Hydrogen in a spherical cavity with a Robin wall: Temple and Lehmann bounds

In atomic units, H = −½∇² − 1/r acts in the 3D continuum region r < 0.5, with ∂ψ/∂r = −2ψ at r = 0.5. Enclose E, the second level with ℓ = 0. Levels are counted within that sector.

Bounds, including intermediate ones, are rounded outwards (lower ones down, upper ones up). Gaps and percentages come from the printed numbers.

If E < ρ ≤ E₃, the third level, then (H − E)(H − ρ) ≥ 0. That gives Temple's E ≥ ⟨H⟩ − variance/(ρ − ⟨H⟩) whenever ⟨H⟩ < ρ. A polynomial with two nodes whose local energy Hψ/ψ is proved to exceed 116.6 shows that E₃ does too. Rounding down, take ρ = 116.

Put r = ½x and write the radial function as f(x). On 0 < x < 1,
  Hf = [−2x f″ − 4f′ − 2f]/x.
The measure is x² dx, and f needs f′(1) = −f(1). The first three basis functions are
  f₁ = 2 − x,  Hf₁ = 2
  f₂ = 3x − 2x²,  Hf₂ = −12/x + 18 + 4x
  f₃ = 4x² − 3x³,  Hf₃ = −48 + 64x + 6x²
i, j | ⟨fᵢ, fⱼ⟩ | ⟨fᵢ, Hfⱼ⟩ | ⟨Hfᵢ, Hfⱼ⟩
1, 1 | 8/15 | 5/6 | 4/3
1, 2 | 13/30 | 7/10 | 2
2, 2 | 13/35 | 41/30 | 216/5
1, 3 | 38/105 | 3/5 | 12/5
2, 3 | 9/28 | 163/105 | 214/5
3, 3 | 2/7 | 121/60 | 484/7

The 2×2 secular equation 65ε² − 2720ε + 4088 = 0 has roots 1.5612 and 40.285 (rounded up), so E ≤ 40.285. Lehmann's vector, which maximizes the Temple bound, is near
  f = 13f₁ − 16f₂ = 26 − 61x + 32x²,
  Hf = 192/x − 262 − 64x,
with ⟨H⟩ = 8379/208 ≈ 40.28 and variance 487.8. Subtracting 487.8/75.72 ≈ 6.44 gives E ≥ 33.84.
The 3×3 secular equation 176ε³ − 29897ε² + 934976ε − 1387344 = 0 has roots 1.5611, 39.074 and 129.24 (rounded up), so E ≤ 39.074. Lehmann's vector is near
  f = 2f₁ − 3f₃ = 4 − 2x − 12x² + 9x³,
  Hf = 148 − 192x − 18x²,
with ⟨H⟩ = 5999/152 ≈ 39.4671 and variance 96.979. Subtracting 96.979/76.533 ≈ 1.2672 gives E ≥ 38.19.

More polynomials close the gap, which is given relative to Δ = E₃ − E ≈ 78.0:
functions | Ritz upper | Temple with Ritz's vector | Lehmann lower | gap/Δ | seconds
2 | 40.3 | 33.8 | 33.8 | 0.083 | 0.002
3 | 39.08 | 37.66 | 38.27 | 0.010 | 0.003
4 | 38.729 | 38.631 | 38.704 | 3.2e-4 | 0.004
5 | 38.7222 | 38.7122 | 38.7194 | 3.6e-5 | 0.009
7 | 38.7214476 | 38.7214354 | 38.7214418 | 7.4e-8 | 0.008

At ρ = 116, raising the lower bound from 38.27 to 38.7214418 closes 56% of the 3-function gap.

Local-energy bounds on the lowest level at four values of ℓ:
ℓ | lower | upper
0 | 1.561 | 1.562
1 | 12.289 | 12.290
2 | 27.394 | 27.395
3 | 47.014 | 47.015
So E lies above the lowest levels of ℓ = 0, 1 and 2, and below every level of ℓ = 3.